O(3) quantum rotors on the simple orthorhombic lattice

Each site of the infinite simple orthorhombic lattice has a unit vector n with 3 components, whose squared angular momentum L² has levels l(l + 1). A site has 2 a-axis bonds, 2 b-axis bonds and 2 c-axis bonds.
H = ½ Σ L_i² − 0.2 Σ_a-axis n_i·n_j − 0.4 Σ_b-axis n_i·n_j − 0.1 Σ_c-axis n_i·n_j.
Bound the ground-state energy per site, e.

Bounds are rounded outwards (lower ones down, upper ones up). Gaps come from the printed bounds.

Write the coupling as −0.7n·γn, where the matrix γ has 1/7 on a-axis bonds, 2/7 on b-axis bonds and 1/14 on c-axis bonds. Then −1 ≤ γ ≤ 1, and dropping L² gives e ≥ −0.7. Next give each bond the share |γ_ij| of its ends' kinetic energy. Its ground state is rotation invariant, and there it is |γ_ij| times the pendulum L² − 1.4 cos θ, with cos θ = n_i·n_j, which is tridiagonal on the zonal harmonics C_l, since cos θ C_l = ((l + 1)C_(l+1) + l C_(l−1))/(2l + 1). Its off-diagonal entries are negative, so putting any positive numbers in place of the C_l bounds it by the least ratio of a row's value to its C_l. Successive ratios C_l/C_(l−1) = 0.211, 0.0896, 0.0522, 1, 1, … give at least −0.2955. The shares add up to ½ per site, so e ≥ −0.148.

Completing a square gives L_i² ≥ div F_i − F_i² for any tangent field F_i. For a matrix B = b(γ), let F_i be the part of (Bn)_i tangent to the sphere, and s = n_i·(Bn)_i. Then L_i² ≥ 2(B_ii − s) + s² − (Bn)_i², and s² − 2s ≥ −1. What is left of H is a quadratic form in unit vectors, which its extreme eigenvalue bounds, so
e ≥ tr b − 1/2 − ½ max(b² + 1.4γ),
with the trace taken per site and the maximum over −1 ≤ γ ≤ 1. Closed walks, with steps u = 1/7, v = 2/7 and w = 1/14, give tr γ² = 2u² + 2v² + 2w² = 3/14 and tr γ⁴ = 6u⁴ + 24u²v² + 24u²w² + 6v⁴ + 24v²w² + 6w⁴ = 261/2744, while tr γ = tr γ³ = 0.
b = 1.25 − 0.56γ has tr b = 1.25 and b² + 1.4γ = 1.5625 + 0.3136γ² ≤ 1.8761, so e ≥ −0.189.
b = 1.257 − 0.602γ − 0.215γ² has tr b ≈ 1.21093 and b² + 1.4γ = 1.580049 − 0.113428γ − 0.178106γ² + 0.25886γ³ + 0.046225γ⁴ ≤ 1.5938, so e ≥ −0.086.
b = 1.236 − 0.566γ − 0.202γ² − 0.111γ³ has tr b ≈ 1.19271 and b² + 1.4γ = 1.527696 + 0.000848γ − 0.178988γ² − 0.045728γ³ + 0.166456γ⁴ + 0.044844γ⁵ + 0.012321γ⁶ ≤ 1.5277, so e ≥ −0.072.
The spherical model's b = √(1.4 − 1.4γ) has tr b ≥ 1.1443 by Gauss quadrature, so e ≥ −0.056, which is the spin-wave energy less 1/2.

From above, independent rotors with |ψ|² = exp(κ cos θ) have ⟨cos θ⟩ = m(κ) = coth κ − 1/κ and energy ¼κm − 0.7m². No κ that was tried goes below 0. Let h = 1.4γn. The Jastrow state |ψ|² = exp(½β Σ n·h) has, by parts, the energy (¼β − ½)⟨n·h⟩. Take β = 0.89. Given the neighbours, n·h has the mean |h|m(β|h|). As m(x)/x falls, |h| ≤ 1.4, and ⟨h²⟩ ≥ 0.42 by Griffiths' inequality, ⟨n·h⟩ ≥ 0.3m(1.246) ≥ 0.1133, and e ≤ −0.031.

The table collects the lower bounds, by the degree of b. Gaps to −0.031 are relative to the best trial state's |e|, 0.031.
method | e ≥ | gap | seconds
single bonds | −0.148 | 377% | –
degree 1 | −0.189 | 510% | 0.02
degree 2 | −0.086 | 177% | 0.01
degree 3 | −0.072 | 132% | 0.006
degree 5 | −0.060 | 94% | 0.01
degree 8 | −0.057 | 84% | 0.05
square root | −0.056 | 81% | 0.1
So −0.056 ≤ e ≤ −0.031. Second-order perturbation theory gives −(0.04 + 0.16 + 0.01)/6 ≈ −0.035, which isn't excluded. Spin waves give −0.7 + 1.144 ≈ 0.44, above a trial state.
The structure factor S(k) averages to n² = 1 over the zone. For k ≠ 0, reflection positivity caps each component's susceptibility at 1/ε, with ε = 1.4(1 − γ(k)), and its double commutator with H is 2/3. So S(k) ≤ ½√(6/ε), whose average is at most ½√6 × 0.974. That is 1.20, which doesn't prove long-range order.

With the coupling scaled, and the better lower bound's gap relative to the size of the upper bound:
factor | e ≥ (bonds) | e ≥ (square root) | e ≤ | state | gap
1/8 | −0.002558 | −0.000822 | −0.000545 | Jastrow | 51%
1/4 | −0.01016 | −0.00329 | −0.00216 | Jastrow | 52%
1/2 | −0.0400 | −0.0133 | −0.0084 | Jastrow | 58%
2 | −0.491 | −0.282 | −0.143 | product | 97%
4 | −1.392 | −1.012 | −0.827 | product | 22%
16 | −8.116 | −7.123 | −6.849 | product | 4.0%